Weighted clusters for the spin-1/2 ring-exchange model on a six-coordinated tetragonal net, J = (1, 1), K = 0.1

Spins 1/2 sit on an infinite six-coordinated tetragonal net. Its 3D cell has four sites (A1 to A4), and A2(0,0,−1) is A2 shifted by (0,0,−1) cells. Each cell's twelve bonds form two symmetry classes:
class 1, J₁ = 1: A1–A2, A1–A2(0,0,−1), A1–A3, A1–A3(0,0,1), A2–A4, A2–A4(0,0,1), A3–A4, A3–A4(0,0,−1) (making one-dimensional strands)
class 2, J₂ = 1: A1–A2(0,1,0), A1–A3(1,0,0), A2–A4(1,0,0), A3–A4(0,1,0) (making squares)
H = Σ J Sᵢ·Sⱼ + K Σ R counts each bond once, with K = 0.1 and ħ = 1. Each cell has a term R on the rings A1–A2(0,0,−1)–A4(1,0,−1)–A3(1,0,0), A1–A2–A4(1,0,0)–A3(1,0,0), A1–A2(0,1,0)–A4(0,1,0)–A3 and A1–A2(0,1,0)–A4(0,1,1)–A3(0,0,1). It is the cyclic permutation of the four spins plus its inverse. Bound the ground-state energy per site, e.

Bounds are rounded outwards (lower ones down, upper ones up). Unless stated otherwise, gaps and percentages come from the printed numbers.

Let c₁, c₂ be the means of ⟨S·S⟩ over each class and r that of ⟨R⟩ over the rings. Then e = 2c₁ + c₂ + 0.1 r. One bond has S·S = −3/4, 1/4 at total spin 0, 1, with levels −0.75, 0.25. R lies between −2 and 2. Term by term, e ≥ −3 × 0.75 − 0.2 = −2.4500.

Any state bounds e from above. These repeat a unit along the given cell vectors, perhaps with commuting or disjoint gates on top, so that interval arithmetic can evaluate them on the infinite lattice.
optimized unit | repeated by | e ≤
four unentangled spins | (1,0,0) (0,1,0) (0,0,1) | −0.75 + 10⁻⁶
one 16-site cluster | (1,1,−1) (1,−1,−1) (0,1,2) | −0.8363
one 16-site cluster joined by four 4-site gates | (1,1,1) (1,−1,0) (0,0,2) | −0.8823

For Anderson's cluster bound, spread one cell's total couplings, 8 for c₁, 4 for c₂ and 0.4 for r, over the matching terms in a cluster, to make an operator W. Averaged over its symmetry copies, ⟨W⟩ = 4e in the ground state, so e ≥ λ/4 for its lowest eigenvalue λ. The weights can be tuned, and other terms added with weights that cancel over equivalent places, since neither changes that average. These are six of 47 clusters tried with tuned weights, each the best trade-off of bound and simplicity in its size range, except IV, picked as a weaker contrast:
I, a class-2 bond with four of its ten neighbours: A1, A2(0,1,0), A3, A4(0,1,0), A3(0,0,1), A3(1,0,0)
II, a class-2 bond with six of its ten neighbours: A1, A2(0,1,0), A3, A4(0,1,0), A3(0,0,1), A4(0,1,1), A3(1,0,0), A1(0,1,0)
III, A1 with its six neighbours and four further sites: A1, A2(0,1,0), A3(1,0,0), A2, A3, A2(0,0,−1), A3(0,0,1), A4(1,0,0), A4(0,1,0), A4(1,0,−1), A4(0,1,1)
IV, a class-2 bond with eight of its ten neighbours and two further sites: A1, A2(0,1,0), A3, A3(0,0,1), A4(0,1,0), A4(0,1,1), A4, A3(0,1,1), A2, A1(0,1,0), A2(0,0,−1), A1(0,1,1)
V, A1 with its six neighbours and six further sites: A1, A2(0,1,0), A3(1,0,0), A4(1,0,0), A4(0,1,0), A4(1,0,−1), A4(0,1,1), A2(1,0,−1), A3(0,1,1), A2, A3, A2(0,0,−1), A3(0,0,1)
VI, a class-1 square with its twelve neighbours: A1, A2, A4, A3(0,0,1), A3, A1(0,0,1), A2(0,0,−1), A4(0,0,1), A1(0,−1,0), A2(−1,0,0), A2(0,1,0), A3(1,0,0), A3(0,−1,0), A4(1,0,0), A1(−1,0,1), A4(0,1,1)

The table has certified lower bounds on e, with the number of free weights in brackets. The gap is from a row's best bound to the best trial state's energy, relative to 0.9073, that state's depth below the infinite-temperature energy 0.025.
cluster | sites | bonds by class | equal weights | tuned weights | added pair terms | added four-site terms | gap | seconds
I | 6 | 3+3 | −1.2467 | −1.1669 (4) | −1.1660 (7) | −1.1584 (13) | 30% | 0.1
II | 8 | 5+4 | −1.1914 | −1.1044 (8) | −1.1043 (17) | −1.1042 (75) | 24% | 0.4
III | 11 | 8+6 | −1.1415 | −0.9946 (2) | −0.9937 (4) | −0.9936 (12) | 12% | 0.4
IV | 12 | 16+3 | −1.1609 | −1.0394 (4) | −1.0303 (9) | −1.0268 (70) | 16% | 5
V | 13 | 12+6 | −1.0910 | −0.9917 (3) | −0.9737 (8) | not run | 10% | 0.8
VI | 16 | 16+8 | −1.0764 | −0.9794 (2) | −0.9735 (5) | not run | 10% | 22
On VI, tuned weights close 50% of the gap from −1.0764 and added pair terms 3.0%. The 11 sites of III beat the 12 of IV by 0.0332.

Number the sites of VI from 1 to 16. Each row's terms share its weight evenly.
for | terms | equal weight | mean in a ground state of that W | tuned weight
c₁ | 1–2, 1–4, 2–3, 3–4 | 2 | −0.206 | 4.1
c₁ | 1–5, 1–7, 2–6, 2–8, 3–5, 3–7, 4–6, 4–8 | 4 | −0.415 | 3.5
c₁ | 9–13, 10–15, 11–16, 12–14 | 2 | −0.612 | 0.4
c₂ | 1–11, 1–12, 2–9, 2–14, 3–10, 3–13, 4–15, 4–16 | 4 | −0.240 | 4
r | 1–2–14–12, 1–11–16–4, 9–2–3–13, 15–10–3–4 | 0.4 | −0.125 | 0.4
Equal weights let c₁ be −0.612 on 9–13 but −0.206 on the equivalent 1–2. Tuning gives these two terms the weights 0.10 and 1.0, and both means become −0.326 in a mixture of the tuned W's lowest states. For total Sᶻ = 0, 1, 2, 3, 4, W's lowest levels are −3.9175, −3.8776, −3.7952, −3.6643, −3.4712, and no other sector goes below the least of them. With these rounded weights, interval Cholesky factorization proves W ≥ −3.9176, so e ≥ −0.9794.

That optimum still tells apart operators that the lattice makes equivalent. Added terms equalize the sets (a) and (b) in turn, each the best of up to four tried, using two of the three further free weights.
set | added terms | mean just before its turn | weight
(a) | S·S on 1–3, 2–4 | 0.227 | −0.5
(a) | S·S on 5–7, 6–8 | 0.250 | 0.5
(b) | S·S on 1–9, 1–15, 2–10, 2–11, 3–14, 3–16, 4–12, 4–13 | 0.232 | −1.3
(b) | S·S on 5–12, 5–13, 6–9, 6–15, 7–10, 7–11, 8–14, 8–16 | 0.238 | 1.3
The five earlier weights are now 4, 3.6, 0.4, 4, 0.4. With this rounding, W ≥ −3.8950, so e ≥ −0.9738, a gain of 0.0056. With unrounded weights, the two steps bring 82% and 18% of the gain. The table's −0.9735 comes from a separate certificate, with all five free weights tuned to seven decimals.

The best lower bound is the table's entry for VI with added pair terms, whose certificate isn't printed. So −0.9735 ≤ e ≤ −0.8823, which is 0.1323 to 0.2235 below the unentangled state's −0.75. Diagonalizing 20 sites with periods (1,1,−1) (1,0,1) (1,−1,−2) gives an uncertified −0.9495.
uncertified mean | optimum of cluster VI | best trial state | difference × coefficient in e
c₁ | −0.3244 | −0.3084 | 0.0320
c₂ | −0.3161 | −0.2686 | 0.0475
r | −0.0858 | 0.0311 | 0.0117
The last column adds up to 0.0912, which is cluster VI's gap.

Retuning cluster V, without added terms, at other values of K gives these bounds, beside its uncertified means:
K | e ≥ | c₁ | c₂ | r
−0.5 | −1.2468 | −0.25 | −0.32 | 0.85
−0.3 | −1.1057 | −0.30 | −0.34 | 0.56
−0.1 | −1.0211 | −0.33 | −0.34 | 0.29
0.3 | −1.0425 | −0.31 | −0.27 | −0.51
0.5 | −1.1841 | −0.26 | −0.24 | −0.87
0.9 | −1.6907 | −0.15 | −0.13 | −1.39
Used as a trial state at another K, the original ground state has energy e + (r)(K − 0.1), which can't be below that row's bound. Since e ≤ −0.8823, K = 0.5 gives r ≥ (−1.1841 + 0.8823)/0.4 ≥ −0.755 and K = −0.3 gives r ≤ (−1.1057 + 0.8823)/(−0.4) ≤ 0.559.